12 to 60 fermions held together by a power-law potential

N identical fermions move in the three-dimensional continuum at zero total momentum, with H = Σpᵢ²/2m + Σv(rᵢⱼ) over all pairs and v(r) = r^(5/2). Units are ħ = m = 1. They have three spin states. Bound the bottom E of the spectrum when these hold 4 + 4 + 4, 8 + 8 + 8 or 20 + 20 + 20 particles.

Bounds are rounded outwards (lower ones down, upper ones up), with each boson energy in the summary rounded up. Gaps come from the printed numbers.

Pairs. At zero total momentum H is the sum over pairs of ap² + v with a = 2/N (Hall–Post), so an even pair is above that operator's lowest even level, and an odd pair above its lowest odd one. Even pairs outnumber odd ones by at most Σ(column − row) over the Young diagram whose columns are the spin populations.
Stars. H is also half the sum, over each choice of a central particle, of the others moving independently around it in ap² + v with a = 1/(N − 1) (Lévy-Leblond). They must fill its levels by Pauli's rule. Let Fₙ be the sum of the lowest n states; labels such as 1p count the levels within a partial wave. A spin state with n particles then contributes [(N − n)Fₙ + nFₙ₋₁]/2.
Upper bounds come from determinants of oscillator orbitals, the lowest being exp(−r²/2s), filled in the order x, y, z, xx, xy, xz, yy, …. With Q quanta, their internal kinetic energy is (Q + (3/2)(N − 1))/2s, and their potential energy is a sum of Talmi integrals Iₖ, the means of v in the densities r²ᵏ exp(−r²/2s). As v is convex in r², any tangent α + λr² lies below it, and that solvable problem bounds E from the same side (envelope theory).

N = 4 + 4 + 4. At a = 1/6 the even and odd levels are at least 1.198 and 2.083. The diagram gives −6, so at least 36 of the 66 pairs are odd, and E ≥ 30 × 1.198 + 36 × 2.083 ≥ 110.9. At a = 1/11 the lowest states are at or above 0.855 (1s) and 1.488 (1p ×3), so E ≥ 12 F₄ + 6 F₃ = 12 × 5.319 + 6 × 3.831 ≥ 86.8. The determinant has Q = 9 and ⟨H⟩ = 12.75/s + (93/4)I₀ + (63/2)I₁ + (45/4)I₂. At s = 0.18, I₀, I₁, … ≈ 0.5061, 0.9278, 1.392, so ⟨H⟩ ≈ 70.83 + 56.65 and E ≤ 127.5. The tangent at r = 0.928 has α ≈ −0.2074 and λ ≈ 1.204, so E ≥ 66α + 25.5√(24λ) ≥ 123.3.

N = 8 + 8 + 8. At a = 1/12 the even and odd levels are at least 0.815 and 1.417. The diagram gives −60, so at least 168 of the 276 pairs are odd, and E ≥ 108 × 0.815 + 168 × 1.417 ≥ 326.0. At a = 1/23 the lowest states are at or above 0.567 (1s), 0.987 (1p ×3) and 1.426 (1d ×5), so E ≥ 24 F₈ + 12 F₇ = 24 × 9.232 + 12 × 7.806 ≥ 315.2. The determinant has Q = 33 and ⟨H⟩ = 33.75/s + (1035/16)I₀ + (507/4)I₁ + (69/8)I₂ + (207/4)I₃ + (387/16)I₄. At s = 0.129, I₀, I₁, … ≈ 0.33371, 0.61179, 0.91769, 1.2454, 1.5914, so ⟨H⟩ ≈ 261.63 + 209.99 and E ≤ 471.7. The tangent at r = 0.885 has α ≈ −0.18420 and λ ≈ 1.1759, so E ≥ 276α + 67.5√(48λ) ≥ 456.2.

N = 20 + 20 + 20. At a = 1/30 the even and odd levels are at least 0.4900 and 0.8522. The diagram gives −510, so at least 1140 of the 1770 pairs are odd, and E ≥ 630 × 0.4900 + 1140 × 0.8522 ≥ 1280. At a = 1/59 the lowest states are at or above 0.3365 (1s), 0.5853 (1p ×3), 0.8450 (1d ×5), 0.8629 (2s), 1.1130 (1f ×7) and 1.1353 (2p ×3), so E ≥ 60 F₂₀ + 30 F₁₉ = 60 × 18.3772 + 30 × 17.2419 ≥ 1619. The determinant has Q = 135 and ⟨H⟩ ≈ 111.75/s + 23928 s^(5/4). At s = 0.0834, ⟨H⟩ ≈ 1339.9 + 1072.4 and E ≤ 2413. The tangent at r = 0.809 has α ≈ −0.1472 and λ ≈ 1.124, so E ≥ 1770α + 223.5√(120λ) ≥ 2335.

Summary. The first bound puts every pair in the even level. The gap is between the best lower bound and the upper one, relative to the trial state's kinetic energy.
N | no Pauli rule | parity | stars | envelope | upper bound | gap
4 + 4 + 4 | 79.0 | 110.9 | 86.8 | 123.3 | 127.5 | 5.9% (envelope)
8 + 8 + 8 | 224.9 | 326.0 | 315.2 | 456.2 | 471.7 | 5.9% (envelope)
20 + 20 + 20 | 867 | 1280 | 1619 | 2335 | 2413 | 5.8% (envelope)
Subtracting the energy of a Gaussian state of as many bosons proves that antisymmetry costs at least 123.3 − 79.2 = 44.1 for N = 12, 456.2 − 225.3 = 230.9 for N = 24 and 2335 − 869 = 1466 for N = 60.